Two-sided bounds on the three lowest M = 1 levels of charges −1, −1, +2 with masses 1.5, 1, ∞ in a plane

Particles 1, 2 and 3 have charges −1, −1, +2 and masses 1.5, 1, ∞, and move in a continuous plane, with 1/r potentials. With ħ = 1,
H = p₁²/3 + p₂²/2 − 2/r₁ − 2/r₂ + 1/r₁₂,
where r₁ and r₂ are measured from particle 3.
The M = 1 sector has angular momentum 1. Its continuum starts at E∞ = −12, the 1s energy of the pair (1, 3). Enclose its lowest levels E₁ ≤ E₂ ≤ E₃, relative to the binding energies Bₖ = E∞ − Eₖ.

Bounds and the final ranges are rounded outwards (lower ends down, upper ends up). Gaps, shortfalls and percentages come from the printed numbers, unless stated otherwise.

Dropping the repulsion. Removing the positive term 1/r₁₂ lowers every level and leaves the hydrogenic energies −3/(n₁ − ½)² − 2/(n₂ − ½)², of which those with both particles above 1s lie in the continuum. So E₁ ≥ −12.8889 (1s2p), E₂ ≥ −12.3200 (1s3p), E₃ ≥ −12.1633 (1s4p) and E₄ ≥ −12.0988 (1s5p). Particle 1's orbital is named first. The radial functions begin 1s ∝ exp(−6r₁), 2p ∝ r₂ exp(−(4/3)r₂), 3p ∝ r₂(1 − (8/15)r₂) exp(−0.8r₂), 4p ∝ r₂(1 − 0.762r₂ + 0.109r₂²) exp(−(4/7)r₂) and 5p ∝ r₂(1 − (8/9)r₂ + 0.198r₂² − 0.0117r₂³) exp(−(4/9)r₂).

Bazley's projection. Part of the repulsion can be put back: summed over the lowest j of these states, Cauchy–Schwarz gives 1/r₁₂ ≥ Σ |m⟩(D⁻¹)ₘₙ⟨n| with Dₘₙ = ⟨m|r₁₂|n⟩. For 1s2p, 1s3p, 1s4p and 1s5p,
D ≈ [1.51, −0.550, −0.236, −0.144; −0.550, 4.50, −1.37, −0.570; −0.236, −1.37, 9.00, −2.51; −0.144, −0.570, −2.51, 15.0],
D⁻¹ ≈ [0.706, 0.100, 0.0385, 0.0170; 0.100, 0.251, 0.0459, 0.0182; 0.0385, 0.0459, 0.126, 0.0231; 0.0170, 0.0182, 0.0231, 0.0714],
whose diagonal keeps 78%, 77%, 76% and 72% of their mean repulsions 0.909, 0.324, 0.165 and 0.0994. Adding such a matrix, unrounded, to the j energies and diagonalizing gives the bounds below. States left out keep their energies, and are named in brackets where they set a bound.
j | up to | E₁ ≥ | E₂ ≥ | E₃ ≥ | E₄ ≥
1 | 1s2p | −12.3200 (1s3p) | −12.2264 | −12.1633 (1s4p) | −12.0988 (1s5p)
2 | 1s3p | −12.2421 | −12.1633 (1s4p) | −12.0988 (1s5p) | −12.0662 (1s6p)
3 | 1s4p | −12.2417 | −12.0988 (1s5p) | −12.0846 | −12.0662 (1s6p)
4 | 1s5p | −12.2415 | −12.0846 | −12.0662 (1s6p) | −12.0474 (1s7p)
5 | 1s6p | −12.2414 | −12.0846 | −12.0474 (1s7p) | −12.0426
6 | 1s7p | −12.2413 | −12.0846 | −12.0426 | −12.0356 (1s8p)
7 | 1s8p | −12.2413 | −12.0846 | −12.0426 | −12.0277 (1s9p)
8 | 1s9p | −12.2412 | −12.0846 | −12.0426 | −12.0255
9 | 1s10p | −12.2412 | −12.0846 | −12.0426 | −12.0255

Temple and Lehmann. Take the bound on E₄ as ρ = −12.0255. No level lies between E₃ and ρ, so (H − E₃)(H + 12.0255) ≥ 0. Any ψ with ⟨H⟩ < −12.0255 and variance σ² then gives E₃ ≥ ⟨H⟩ − σ²/(−12.0255 − ⟨H⟩). Temple's bound uses the third Rayleigh–Ritz function, and Lehmann's the function that maximizes the right-hand side, among
ψ = [w₂P(Ω) + w₁P(Ω − 2)] exp(−6r₁ − 0.22r₂) + [w₂P(Ω − 2) + w₁P(Ω − 3)] exp(−6r₁ − 1.1r₂) + [w₂P(Ω − 1) + w₁P(Ω − 2)] exp(−6.9r₁ − 6.9r₂),
where wⱼ = xⱼ + iyⱼ, and each P(n) is a polynomial of degree n in r₁, r₂, r₁₂ (absent for n < 0). In a plane 1/r isn't square-integrable, so ‖Hψ‖ is finite only if the poles cancel. P is therefore restricted so that each term has the logarithmic slopes −6 in r₁, −4 in r₂ and 1.2 in r₁₂ at every contact where it doesn't vanish. The first that qualifies is, to three digits,
w₂(1 + 1.2r₁₂) exp(−6r₁ − 0.22r₂).
For φ = w₂ exp(−6r₁ − 0.22r₂), with θᵢ the angle at particle i,
Hφ/φ ≈ −12.0242 − 1.67/r₂ + 1/r₁₂,
[H, r₁₂]φ/φ ≈ −11/(6r₁₂) + 4 cos θ₁ + 0.22 cos θ₂ + w₁/(w₂r₁₂),
so a factor 1 + 1.2r₁₂ cancels φ's pole at r₁₂ = 0. The table gives the Ritz upper bound, that function's variance, the two lower bounds, and the gap from Lehmann to Ritz.
Ω | terms | Ritz | σ² | Temple | Lehmann | gap/B₃ | seconds
2 | 5 | −10.521 | 34.9 | – | – | – | 0.4
3 | 18 | −12.03739 | 0.0707 | −18.0 | −12.0464 | 0.22 | 1
4 | 51 | −12.04033 | 0.00706 | −12.52 | −12.0432 | 0.071 | 2
5 | 111 | −12.04062 | 5.64e-4 | −12.078 | −12.0424 | 0.044 | 4
6 | 203 | −12.04063 | 1.06e-4 | −12.0477 | −12.0418 | 0.029 | 6
Up to Ω = 2 the Ritz value exceeds −12.0255, so no lower bound is given. At Ω = 3, by the unrounded values, Lehmann gives up about 0.0023 in ⟨H⟩ to cut σ² from 0.0707 to 1.08e-4. Interval arithmetic certifies −12.0418 ≤ E₃ ≤ −12.04063, and the upper bound gives the scale B₃ ≈ 0.04063.

What mattered for E₃. With the space at Ω = 5 restricted in one way at a time, the unrounded bounds lie this far from the unrounded Ritz value at Ω = 6, in units of B₃:
restriction | terms | Ritz above | Lehmann below
full space | 111 | 2.7e-4 | 0.041
without exp(−6r₁ − 1.1r₂) | 94 | 0.12 | 0.048
without exp(−6.9r₁ − 6.9r₂) | 74 | 0.0025 | 0.047
only the factor w₂ | 83 | 6.3e-4 | 0.044
Lifting the cusp conditions, at the price of an infinite variance, takes the Ritz excess from 37 to 0.069 at Ω = 2 (17 terms), from 0.080 to 0.0055 at Ω = 3 (43 terms), from 0.0074 to 1.7e-4 at Ω = 4 (89 terms) and below zero at Ω = 5 (161 terms).

Level 2. The lower bound on E₃ now serves as ρ = −12.0418, with
ψ = [w₂P(Ω) + w₁P(Ω − 2)] exp(−6r₁ − 0.31r₂) + [w₂P(Ω − 2) + w₁P(Ω − 3)] exp(−6r₁ − 1.4r₂) + [w₂P(Ω − 1) + w₁P(Ω − 2)] exp(−6.9r₁ − 6.9r₂). Its first term has Hφ/φ ≈ −12.048 − 1.535/r₂ + 1/r₁₂.
Ω | terms | Ritz | σ² | Temple | Lehmann | gap/B₂ | seconds
2 | 5 | −12.057 | 0.0231 | −13.6 | −12.114 | 0.72 | 0.6
3 | 18 | −12.0738 | 0.0659 | −14.2 | −12.0829 | 0.11 | 1
4 | 51 | −12.0791 | 0.00684 | −12.27 | −12.0826 | 0.044 | 2
5 | 111 | −12.0794 | 4.79e-4 | −12.093 | −12.0817 | 0.029 | 4
6 | 203 | −12.0795 | 1.09e-4 | −12.0824 | −12.0808 | 0.016 | 7
At Ω = 3, by the unrounded values, Lehmann gives up about 0.022 in ⟨H⟩ to cut σ² from 0.0659 to 3.19e-4. So −12.0808 ≤ E₂ ≤ −12.0795, and the upper bound gives the scale B₂ ≈ 0.0795.

Uncertified moments of three trial functions for E₂:
function | Ritz, Ω = 3 | Lehmann, Ω = 3 | Ritz, Ω = 6
⟨r₁⟩ | 0.1667 | 0.1667 | 0.1667
⟨r₂⟩ | 10.48 | 17.82 | 9.056
⟨r₁₂⟩ | 10.48 | 17.82 | 9.058
⟨1/r₁₂⟩ | 0.1408 | 0.06081 | 0.1591

Level 1. The lower bound on E₂, rounded down, now serves as ρ = −12.081, with
ψ = [w₂P(Ω) + w₁P(Ω − 2)] exp(−6r₁ − 0.51r₂) + [w₂P(Ω − 1) + w₁P(Ω − 2)] exp(−6.9r₁ − 6.9r₂). Its first term has Hφ/φ ≈ −12.130 − 1.235/r₂ + 1/r₁₂.
Ω | terms | Ritz | σ² | Temple | Lehmann | gap/B₁ | seconds
1 | 1 | −12.15 | 0.300 | −16.5 | −16.5 | 20 | 0.2
2 | 5 | −12.179 | 0.173 | −14.0 | −12.237 | 0.26 | 0.3
3 | 17 | −12.199 | 0.344 | −15.2 | −12.227 | 0.13 | 0.5
4 | 46 | −12.211 | 0.288 | −14.5 | −12.227 | 0.073 | 0.7
5 | 94 | −12.2172 | 0.129 | −13.17 | −12.2259 | 0.040 | 1
6 | 165 | −12.2191 | 0.0422 | −12.53 | −12.2253 | 0.028 | 4
7 | 263 | −12.2197 | 0.0104 | −12.295 | −12.2237 | 0.018 | 6
At Ω = 3, by the unrounded values, Lehmann gives up about 0.090 in ⟨H⟩ to cut σ² from 0.344 to 0.00331. So −12.2237 ≤ E₁ ≤ −12.2197, and the upper bound gives the scale B₁ ≈ 0.2197.

Lehmann's bound on E₁ at Ω = 5, with other proved values of ρ, each rounded down, and its shortfall from the upper bound −12.2197:
level that ρ bounds, and how | ρ | E₁ ≥ | shortfall/B₁
E₂, Bazley, j = 2 | −12.1633 | −12.46 | 1.1
E₂, Bazley, j = 9 | −12.085 | −12.2399 | 0.092
E₂, as above | −12.081 | −12.2259 | 0.028

What follows. Far out, particle 2 feels −1/r, so B = 0.5/ν² defines an effective quantum number ν. The last 3 columns show how far each lower bound falls short of the best upper one, divided by that level's scale.
k | Bₖ | ν | no repulsion | Bazley | Lehmann
1 | 0.2197 to 0.2237 | 1.49 to 1.51 | 3.0 | 0.098 | 0.018
2 | 0.0795 to 0.0808 | 2.48 to 2.51 | 3.0 | 0.064 | 0.016
3 | 0.04063 to 0.04180 | 3.45 to 3.51 | 3.0 | 0.048 | 0.029